Limits on short-range order in an alloy on the NbO net

The infinite NbO net consists of the integer points (x, y, z) with one or two odd coordinates, with metric R² = x² + y² + z². A fraction θ of the sites hold solute atoms (n = 1), and the rest host atoms (n = 0). Each symmetry class of pairs has a mean P = ⟨nᵢnⱼ⟩ and a Warren–Cowley parameter α = (P − θ²)/(θ − θ²).

class | R² | example | pairs per site
1 | 1 | (1,0,0) to (1,1,0) | 2
2 | 2 | (1,0,0) to (0,1,0) | 4
3 | 3 | (1,1,0) to (0,0,1) | 4
4′ | 4 | (−1,0,0) to (1,0,0), no site at its midpoint | 1

Bound α₄′ from both sides, over all arrangements with (θ, α₁, α₂, α₃) = (1/2, −0.8, 0.7, −0.75), (1/3, 0.25, −0.1, −0.3), (1/6, 0.8, 0.6, 0.4), (1/2, −0.8, 0.6, −0.6) or (2/5, −0.5, −0.05, 0.4).

An inequality that holds in every state of a small cluster can be averaged over all the cluster's symmetry images. That makes it a linear constraint on the moments (θ, P₁, P₂, P₃, P₄′) in any configuration, periodic or not. Below, a, b, c, … are the values on a cluster's sites, in order, and brackets give the classes of their pairs. Coexisting domains of periodic structures attain any weighted mean of their moments.

For (1/2, −0.8, 0.7, −0.75), P = (1 + α)/4.
Trivially P₁ ≥ 0, so α₁ ≥ −1. Let I be solute atoms only where x + y + z ≡ 0 mod 2 (6-site cell, space group Pm-3m), with moments (1/2, 0, 1/2, 0, 1/2). Pure I attains it.
On the pair a (1,0,0), b (1,1,0) [in class 1], L₁ = ⟨b(1−a)⟩ = θ − P₁ ≥ 0.
P₁ = θ − L₁ ≤ 1/2, so α₁ ≤ 1. Let II be the pure host, with moments (0, 0, 0, 0, 0). Let III be the pure solute, with moments (1, 1, 1, 1, 1). The mixture (1/2) II + (1/2) III attains it.

Now fix α₁ = −0.8, so that P₁ = 1/20.
On the right triangle a (1,0,0), b (0,1,0), c (1,1,0) [ac, bc in class 1; ab in 2], the integer N = a+b+c has ⟨N⟩ = 3θ and ⟨N²⟩ = 3θ + 4P₁ + 2P₂, so (N−1)(N−2) ≥ 0 gives L₂ = 1 − 3θ + 2P₁ + P₂ ≥ 0.
P₂ = 3θ + L₂ − 1 − 2P₁ ≥ 2/5, so α₂ ≥ 3/5. Let IV be solute atoms only where x + y ≡ 0 mod 2 (3-site cell, space group I4/mmm), with moments (1/3, 0, 0, 1/3, 1/3). Let V be host atoms only where x + z ≡ 0 mod 2 (3-site cell, space group I4/mmm), with moments (2/3, 1/3, 1/3, 2/3, 2/3). The mixture (3/20) IV + (7/10) I + (3/20) V attains it.
On (1,0,0), (0,1,0) [in class 2], L₃ = ⟨b(1−a)⟩ = θ − P₂ ≥ 0.
P₂ = θ − L₃ ≤ 1/2, so α₂ ≤ 1. The mixture (1/20) II + (9/10) I + (1/20) III attains it.

Now fix α₂ = 0.7, so that P₁ = 1/20 and P₂ = 17/40.
On a (1,0,0), b (0,1,0), c (1,1,0), d (0,0,1), e (1,0,1) [ac, ae, bc, de in 1; ab, ad, bd, ce in 2; be, cd in 3], N = a+b+c+d+e has ⟨N⟩ = 5θ and ⟨N²⟩ = 5θ + 8P₁ + 8P₂ + 4P₃, so (N−2)(N−3) ≥ 0 gives L₄ = 3 − 10θ + 4P₁ + 4P₂ + 2P₃ ≥ 0.
P₃ = (10θ + L₄ − 3 − 4P₁ − 4P₂)/2 ≥ 1/20, so α₃ ≥ −4/5. Let VI be solute atoms only at (0,1,0), (1,1,0), (0,0,1), with periods (2,0,0), (0,2,0), (0,0,2) (6-site cell, space group Pmmm), with moments (1/2, 1/6, 1/6, 1/3, 1/2). Let VII be solute atoms only where x ≡ 0 mod 2 (6-site cell, space group P4/mmm), with moments (1/2, 1/3, 1/6, 0, 1/2). The mixture (31/40) I + (3/20) VI + (3/40) VII attains it.
On (1,0,0), (1,1,0), (0,0,1) [ab in 1; ac in 2; bc in 3], (a+b−c)(a+b−c−1) ≥ 0 gives L₅ = θ + P₁ − P₂ − P₃ ≥ 0.
P₃ = θ + P₁ − P₂ − L₅ ≤ 1/8, so α₃ ≤ −1/2. The mixture (1/40) II + (3/40) IV + (3/4) I + (3/20) V attains it.

Now fix α₃ = −0.75, so that P₁ = 1/20, P₂ = 17/40 and P₃ = 1/16.
On (−1,0,0), (1,0,0), (0,1,1) [ac, bc in 3; ab in 4′], (a+b+c−1)(a+b+c−2) ≥ 0 gives L₆ = 1 − 3θ + 2P₃ + P₄′ ≥ 0.
P₄′ = 3θ + L₆ − 1 − 2P₃ ≥ 3/8, so α₄′ ≥ 1/2. Let VIII be solute atoms only at (3,0,0), (0,1,0), (2,1,0), (1,2,0), (1,3,0), (0,0,1), (1,0,1), (2,1,1), (0,2,1), (1,1,2), (1,0,3), (0,1,3), with periods (2,2,2), (2,−2,2), (−2,2,2) (24-site cell, space group I-43d), with moments (1/2, 1/8, 1/4, 1/4, 0). Let IX be solute atoms only at (1,0,0), (0,1,0), (1,1,0), (1,2,0), (1,3,0), (0,0,1), (1,0,1), (2,0,1), (3,0,1), (0,1,1), (0,1,2), (0,1,3), with periods (2,2,2), (2,−2,2), (−2,2,2) (24-site cell, space group I4₁32), with moments (1/2, 3/8, 1/4, 1/4, 0). The mixture (57/80) I + (9/40) VIII + (3/80) VII + (1/40) IX attains it.
On (−1,0,0), (1,0,0) [in class 4′], L₇ = ⟨b(1−a)⟩ = θ − P₄′ ≥ 0.
P₄′ = θ − L₇ ≤ 1/2, so α₄′ ≤ 1. The mixture (3/80) IV + (31/40) I + (3/40) VI + (3/40) VII + (3/80) V attains it. These bounds on α₄′ span 25% of a lone pair's range, −1 to 1. They rule out α₄′ = 0.

For (1/3, 0.25, −0.1, −0.3), P = (1 + 2α)/9, so P₁ = 1/6, P₂ = 4/45 and P₃ = 2/45.
Trivially P₄′ ≥ 0, so α₄′ ≥ −1/2. Let X be solute atoms only at (0,1,0), (0,0,1), (0,2,1), (1,2,1), (0,3,1), (1,0,2), with periods (2,2,0), (2,−2,0), (1,1,3) (18-site cell, space group C222₁), with moments (1/3, 1/9, 1/12, 1/18, 0). Let XI be solute atoms only at (1,0,0), (0,1,0), (2,1,0), (4,1,0), (1,2,0), (1,4,0), (0,0,1), (2,0,1), (4,0,1), (4,1,1), (0,2,1), (2,2,1), (4,2,1), (0,4,1), (1,4,1), (2,4,1), (1,0,2), (0,1,2), (2,1,2), (4,1,2), (1,2,2), (1,4,2), (1,0,4), (0,1,4), (1,1,4), (2,1,4), (1,2,4), with periods (3,3,3), (3,−3,3), (−3,3,3) (81-site cell, space group Im-3m), with moments (1/3, 1/9, 1/9, 0, 0). Let XII be solute atoms only at (0,1,−1), (0,1,0), (0,0,1), (0,1,1), (0,2,1), (1,2,1), with periods (2,2,0), (2,−2,0), (1,1,3) (18-site cell, space group C222), with moments (1/3, 7/36, 1/12, 1/18, 0). The mixture (2/15) X + (1/5) XI + (2/3) XII attains it.
P₄′ = θ − L₇ ≤ 1/3, so α₄′ ≤ 1. Let XIII be solute atoms only at (0,0,1), (0,1,1), with periods (2,0,0), (0,2,0), (0,0,2) (6-site cell, space group P4₂/mmc), with moments (1/3, 1/6, 0, 0, 1/3). The mixture (2/9) II + (2/15) IV + (1/5) XIII + (2/45) I + (2/5) VII attains it. These bounds on α₄′ span 100% of a lone pair's range, −1/2 to 1.

For (1/6, 0.8, 0.6, 0.4), P = (1 + 5α)/36, so P₁ = 5/36, P₂ = 1/9 and P₃ = 1/12.
On a (−1,0,0), b (1,0,0), c (0,1,0), d (0,0,1), e (0,1,1) [ce, de in 1; ac, ad, bc, bd, cd in 2; ae, be in 3; ab in 4′], N = a+b−c−d+e has ⟨N⟩ = θ and ⟨N²⟩ = 5θ − 4P₁ − 6P₂ + 4P₃ + 2P₄′, so N(N−1) ≥ 0 gives L₈ = 2θ − 2P₁ − 3P₂ + 2P₃ + P₄′ ≥ 0.
P₄′ = 2P₁ + 3P₂ + L₈ − 2θ − 2P₃ ≥ 1/9, so α₄′ ≥ 3/5. Let XIV be solute atoms only where z ≡ 0, 1 mod 4 (12-site cell, space group P4/nmm), with moments (1/2, 5/12, 1/3, 1/4, 1/3). The mixture (2/3) II + (1/3) XIV attains it.
P₄′ = θ − L₇ ≤ 1/6, so α₄′ ≤ 1. The mixture (3/4) II + (1/6) VII + (1/12) III attains it. These bounds on α₄′ span 33% of a lone pair's range, −1/5 to 1. They rule out α₄′ = 0.

For (1/2, −0.8, 0.6, −0.6), P = (1 + α)/4, so P₁ = 1/20, P₂ = 2/5 and P₃ = 1/10.
P₄′ = 3θ + L₆ − 1 − 2P₃ ≥ 3/10, so α₄′ ≥ 1/5. The mixture (3/5) I + (2/5) VIII attains it.
P₄′ = θ − L₇ ≤ 1/2, so α₄′ ≤ 1. The mixture (7/10) I + (3/10) VI attains it. These bounds on α₄′ span 40% of a lone pair's range, −1 to 1. They rule out α₄′ = 0.

For (2/5, −0.5, −0.05, 0.4), P = (4 + 6α)/25, so P₁ = 1/25, P₂ = 37/250 and P₃ = 32/125.
On a (−1,0,−1), b (0,0,−1), c (1,0,−1), d (−1,−1,0), e (0,−1,0), f (1,−1,0), g (−1,0,0), k (1,0,0), l (−1,1,0), m (0,1,0), o (1,1,0), p (0,−1,1), r (0,0,1), s (0,1,1), add these lines, whose means follow the arrows:
  2(b + e + m + r) → 8θ
  2(ab + ag + bc + ck) + de + dg + ef + ep + fk + gl + ko + lm + mo + ms + pr + rs → 20P₁
  −(eg + ek + gm + km) − 2(gr + kr) − 3(be + bm) → −14P₂
  −(bd + bf + bl + bo + dr + fr + gp + gs + kp + ks + lr + or) − 2(ae + am + ce + cm) → −20P₃
  2(br + em + gk) → 6P₄′
Over 2¹⁴ states the least sum is −2, so L₉ = 1 + 4θ + 10P₁ − 7P₂ − 10P₃ + 3P₄′ ≥ 0.
P₄′ = (7P₂ + 10P₃ + L₉ − 1 − 4θ − 10P₁)/3 ≥ 149/750, so α₄′ ≥ 29/180. Let XV be solute atoms only where x + 2y + z ≡ 1 mod 4 (6-site cell, space group Cmcm), with moments (1/3, 0, 1/12, 1/6, 0). Let XVI be solute atoms only where 2x + 2y + z ≡ 0, 1 mod 4 (12-site cell, space group P4/nmm), with moments (1/2, 1/12, 1/3, 1/4, 1/3). The mixture (1/125) II + (42/125) IV + (6/25) XV + (36/125) XVI + (16/125) VIII only reaches 1/5.
P₄′ = θ − L₇ ≤ 2/5, so α₄′ ≤ 1. The mixture (1/100) II + (159/250) IV + (117/500) I + (27/500) VII + (33/500) V attains it. These bounds on α₄′ span 50% of a lone pair's range, −2/3 to 1. They rule out α₄′ = 0.

The searches whose results were kept took 1 s.